Ternary alloy on the diamond lattice: how to share the energy among clusters

The infinite diamond lattice has sites (0,0,0), (1,1,1), repeated with periods (2,2,0), (2,0,2) and (0,2,2), with metric R² = x² + y² + z². Each site holds an atom X, Y or Z. An X or Y has the energy −μ, and a pair of them has V, labelled by its symmetry class and species. Z has no energy.

class | R² | example | pairs per site
1 | 3 | (0,0,0) to (1,1,1) | 2

Bound the ground-state energy per site, E₀, for (V₁_XX, V₁_YY, V₁_XY, μ_X, μ_Y) = (3, 2, −1, 1, 2), (4, 4, 3, 9, 9) and (4, 1, 2, 6, 1).

With θ and P the fractions of sites and of ordered pairs that hold those species, the energy per site is E = 2V₁_XX P₁_XX + 2V₁_YY P₁_YY + 4V₁_XY P₁_XY − μ_X θ_X − μ_Y θ_Y. If a cluster's energy ε averages to E over its symmetry images, then E₀ ≥ min ε. Equal shares divide each coefficient by the number of such terms in the cluster. Optimized shares, from a linear program, move weight between terms that are congruent under the lattice's symmetries. Consistent marginals also allow differences of congruent products that are not in H, which average to zero too. Every bound is checked exactly on all states. The clusters need not be nested, and a site's letter also stands for its value.

sites | cluster | terms in θ_X, θ_Y, P₁_XX, P₁_YY, P₁_XY | states up to symmetry
5 | a (0,0,0), b (2,2,0), c (1,1,1), d (2,0,2), e (0,2,2) | 5, 5, 4, 4, 8 | 45
6 | a (1,−1,−1), b (2,−2,0), c (0,0,0), d (3,−1,1), e (1,1,1), f (2,0,2) | 6, 6, 6, 6, 12 | 92

For (3, 2, −1, 1, 2), take species Y where x ≡ 1 mod 2; otherwise species X (2-site cell). Its moments (θ_X, θ_Y, P₁_XX, P₁_YY, P₁_XY) are (1/2, 1/2, 0, 0, 1/2), so E₀ ≤ −7/2. The table gives a lowest state of each cluster under equal shares, and its lower bounds. Gaps, in brackets, are relative to the ordering energy (a uniformly random configuration’s energy minus this one’s), −1/3 + 7/2 = 19/6. Consistent marginals gain nothing over optimized shares on these clusters. An entry “same” repeats the bound to its left.

sites | lowest state | equal | optimized
5 | YYXYY | −19/5 (9.5%) | −7/2
6 | XYYXXY | −7/2 | same

So E₀ = −7/2. On 5 sites equal shares pick YYXYY, which, averaged over the cluster's symmetries, gives ⟨aˣcʸ⟩ = 0 but ⟨aʸcˣ⟩ = 1 (aˣ is 1 if a holds X, and otherwise 0), although these are congruent.

For (4, 4, 3, 9, 9), take species Y where x ≡ 0 mod 2; otherwise species Z (2-site cell). Its moments are (0, 1/2, 0, 0, 0), so E₀ ≤ −9/2. Gaps, in brackets, are relative to the ordering energy, −26/9 + 9/2 = 29/18. Consistent marginals gain nothing over optimized shares on these clusters.

sites | lowest state | equal | optimized
5 | XXZXX | −36/5 (168%) | −9/2
6 | ZXXZZX | −9/2 | same

So E₀ = −9/2. On 5 sites equal shares pick XXZXX, which gives ⟨cˣ⟩ = 0 but ⟨aˣ⟩ = 1.

For (4, 1, 2, 6, 1), take species X where x ≡ 1 mod 2; otherwise species Z (2-site cell). Its moments are (1/2, 0, 0, 0, 0), so E₀ ≤ −3. Gaps, in brackets, are relative to the ordering energy, −1/3 + 3 = 8/3. Consistent marginals gain nothing over optimized shares on these clusters.

sites | lowest state | equal | optimized
5 | XXZXX | −24/5 (68%) | −3
6 | ZXXZZX | −3 | same

So E₀ = −3.

The linear programs took 0.05 s on 5 sites and 0.04 s on 6 sites.